A sum of squares for a Heisenberg magnet on a graph of six sites and six bonds

Site i has spin sᵢ and spin vector Sᵢ (ħ = 1). Enclose the lowest eigenvalue E₀ of
  (a) H = 2S₁·S₂ + S₁·S₃ + 2S₂·S₄ + 2S₃·S₅ + 2S₄·S₅ + 2S₄·S₆, with all spins 1/2
  (b) H = 2S₁·S₂ + S₁·S₃ + 2S₂·S₄ + 2S₃·S₅ + 2S₄·S₅ + S₄·S₆, with all spins 1/2

Bounds are rounded outwards (lower ones down, upper ones up). Percentages come from the rounded numbers as printed.

(a) The aim is to write the energy as a constant plus squares A†A, whose means cannot be negative. Write [i j] for 4Sᵢ·Sⱼ. For spins ½, [i j]² = 3 − 2[i j] and [i j][j k] + [j k][i j] = 2[i k]. H is unchanged by the site permutation (1 3)(2 5). Average the ground state over the group that this generates, and write ≃ between operators that then have equal means. Let K = 4H ≃ 4[1 2] + [1 3] + 4[2 4] + 2[4 6], and take
  A₁ = 7 + 2[4 6] − [5 6]
    A₁² = 64 + 20[4 6] − 16[5 6] − 4[4 5] ≃ 64 + 20[4 6] − 16[2 6] − 4[2 4]
  A₂ = 14 + 4[1 2] + [1 3] + 2[2 4] − [3 4]
    A₂² = 262 + 80[1 2] + 26[1 3] + 48[2 4] − 30[3 4] + 4[2 3] + 14[1 4] − 8[1 2][3 4] + 4[1 3][2 4] ≃ 262 + 80[1 2] + 26[1 3] + 48[2 4] − 16[1 4] + 4[1 5] − 8[1 2][3 4] + 4[1 3][2 4]
  A₃ = [2 3] + [2 5]
    A₃² = 6 − 2[2 3] + 2[3 5] − 2[2 5] ≃ 6 − 2[1 5] + 2[1 2] − 2[2 5]
  A₄ = 7 + [2 4] + [4 5] + 2[4 6]
    A₄² = 67 + 12[2 4] + 12[4 5] + 20[4 6] + 2[2 5] + 4[2 6] + 4[5 6] ≃ 67 + 24[2 4] + 20[4 6] + 2[2 5] + 8[2 6]
  A₅ = 5 − [1 3] + 2[1 4] + 4[3 4] + 2[3 5] + 2[4 5]
    A₅² = 112 + 4[1 3] + 4[1 4] + 12[3 4] + 28[3 5] + 28[4 5] + 4[1 5] − 4[1 3][4 5] + 8[1 4][3 5] ≃ 112 + 4[1 3] + 16[1 4] + 28[1 2] + 28[2 4] + 4[1 5] − 4[1 3][2 4] + 8[1 2][3 4]
Let W = A₁² + A₂² + 2A₃² + 2A₄² + A₅², and compare it with the energy term by term:
operator | coefficient in W | in 30K
[1 2] | 80 + 2·2 + 28 = 112 | 120
[1 3] | 26 + 4 = 30 | 30
[2 4] | −4 + 48 + 2·24 + 28 = 120 | 120
[4 6] | 20 + 2·20 = 60 | 60
[2 6] | −16 + 2·8 = 0 | 0
[1 4] | −16 + 16 = 0 | 0
[1 5] | 4 + 2·(−2) + 4 = 4 | 0
[1 2][3 4] | −8 + 8 = 0 | 0
[1 3][2 4] | 4 − 4 = 0 | 0
[2 5] | 2·(−2) + 2·2 = 0 | 0
1 | 64 + 262 + 2·6 + 2·67 + 112 = 584 | 0
So 30K ≃ W − 584 + 8[1 2] − 4[1 5]. As ⟨W⟩ ≥ 0 and each bracket is −3 or 1, 4E₀ ≥ (−584 − 24 − 4)/30 = −102/5 = −20.4.

For an upper bound, take 3a + b − c, where a = (1,2)(3,5)(4,6), b = (1,2)(3,6)(4,5), c = (1,6)(2,4)(3,5) are products of singlets (↑↓ − ↓↑)/√2. Between two of them, Sᵢ·Sⱼ is −3/4 or 3/4 times the overlap if their bonds link i to j in an odd or even number of steps, and otherwise 0. So
  ⟨a|H|a⟩ = (3/4)(−2 − 2 − 2) = −9/2
  ⟨a|b⟩ = 1/2, ⟨a|H|b⟩ = (3/8)(−2 − 2 − 2 − 2) = −3
  ⟨a|c⟩ = −1/2, ⟨a|H|c⟩ = (−3/8)(−2 − 2 − 2 − 2) = 3
  ⟨b|H|b⟩ = (3/4)(−2 − 2) = −3
  ⟨b|c⟩ = −1/4, ⟨b|H|c⟩ = (−3/16)(−2 + 1 − 2 − 2 − 2 − 2) = 27/16
  ⟨c|H|c⟩ = (3/4)(−2 − 2) = −3
and ⟨H⟩ = [9·(−9/2) + 6·(−3) − 6·3 − 3 − 2·(27/16) − 3]/[9 + 6·(1/2) − 6·(−1/2) + 1 − 2·(−1/4) + 1] = −687/140 ≤ −4.9071.

Hence −5.1 ≤ E₀ ≤ −4.9071, a gap of 3.9% of the trial energy's depth below the spectrum's mean (at 0). Numerically (uncertified) E₀ ≈ −4.9191, so the lower bound has 94% of the slack.

(b) Average as before. Let K = 4H ≃ 4[1 2] + [1 3] + 4[2 4] + [4 6], and take
  A₁ = 7 + [1 4] + 2[2 4] + [4 5] + 2[4 6]
    A₁² = 79 + 12[1 4] + 20[2 4] + 12[4 5] + 20[4 6] + 4[1 2] + 2[1 5] + 4[1 6] + 4[2 5] + 8[2 6] + 4[5 6] ≃ 79 + 12[1 4] + 32[2 4] + 20[4 6] + 4[1 2] + 2[1 5] + 4[1 6] + 4[2 5] + 12[2 6]
  A₂ = 8 + 2[1 2] + [1 3] + [2 4] − [3 4]
    A₂² = 85 + 24[1 2] + 14[1 3] + 14[2 4] − 18[3 4] + 2[2 3] + 2[1 4] − 4[1 2][3 4] + 2[1 3][2 4] ≃ 85 + 24[1 2] + 14[1 3] + 14[2 4] − 16[1 4] + 2[1 5] − 4[1 2][3 4] + 2[1 3][2 4]
  A₃ = [1 6] + [2 6] − [3 6] − 2[5 6]
    A₃² = 21 − 2[1 6] + 2[1 2] − 2[1 3] − 4[1 5] − 2[2 6] − 2[2 3] − 4[2 5] − 2[3 6] + 4[3 5] − 8[5 6] ≃ 21 − 4[1 6] + 6[1 2] − 2[1 3] − 6[1 5] − 10[2 6] − 4[2 5]
  A₄ = 8 − [1 3] + 2[1 4] + 7[3 4] + 4[3 5] + 4[4 5]
    A₄² = 322 + 10[1 3] + 10[1 4] + 42[3 4] + 88[3 5] + 88[4 5] + 8[1 5] − 8[1 3][4 5] + 16[1 4][3 5] ≃ 322 + 10[1 3] + 52[1 4] + 88[1 2] + 88[2 4] + 8[1 5] − 8[1 3][2 4] + 16[1 2][3 4]
Let W = 3A₁² + 4A₂² + 3A₃² + A₄²:
operator | in W | in 60K
[1 2] | 3·4 + 4·24 + 3·6 + 88 = 214 | 240
[1 3] | 4·14 + 3·(−2) + 10 = 60 | 60
[2 4] | 3·32 + 4·14 + 88 = 240 | 240
[4 6] | 3·20 = 60 | 60
[1 4] | 3·12 + 4·(−16) + 52 = 24 | 0
[1 5] | 3·2 + 4·2 + 3·(−6) + 8 = 4 | 0
[1 6] | 3·4 + 3·(−4) = 0 | 0
[2 5] | 3·4 + 3·(−4) = 0 | 0
[2 6] | 3·12 + 3·(−10) = 6 | 0
[1 2][3 4] | 4·(−4) + 16 = 0 | 0
[1 3][2 4] | 4·2 − 8 = 0 | 0
1 | 3·79 + 4·85 + 3·21 + 322 = 962 | 0
So 60K ≃ W − 962 + 26[1 2] − 24[1 4] − 4[1 5] − 6[2 6]. Thus 4E₀ ≥ (−962 − 78 − 24 − 4 − 6)/60 = −179/10 = −17.9.

For an upper bound, take 2a + b − c, where a = (1,2)(3,5)(4,6), b = (1,2)(3,6)(4,5), c = (1,6)(2,4)(3,5). So
  ⟨a|H|a⟩ = (3/4)(−2 − 2 − 1) = −15/4
  ⟨a|b⟩ = 1/2, ⟨a|H|b⟩ = (3/8)(−2 − 2 − 2 − 1) = −21/8
  ⟨a|c⟩ = −1/2, ⟨a|H|c⟩ = (−3/8)(−2 − 2 − 2 − 1) = 21/8
  ⟨b|H|b⟩ = (3/4)(−2 − 2) = −3
  ⟨b|c⟩ = −1/4, ⟨b|H|c⟩ = (−3/16)(−2 + 1 − 2 − 2 − 2 − 1) = 3/2
  ⟨c|H|c⟩ = (3/4)(−2 − 2) = −3
and ⟨H⟩ = [4·(−15/4) + 4·(−21/8) − 4·(21/8) − 3 − 2·(3/2) − 3]/[4 + 4·(1/2) − 4·(−1/2) + 1 − 2·(−1/4) + 1] = −30/7 ≤ −4.2857.

Hence −4.475 ≤ E₀ ≤ −4.2857, a gap of 4.4% of the trial energy's depth below the spectrum's mean (at 0). Numerically E₀ ≈ −4.2913, so the lower bound has 97% of the slack.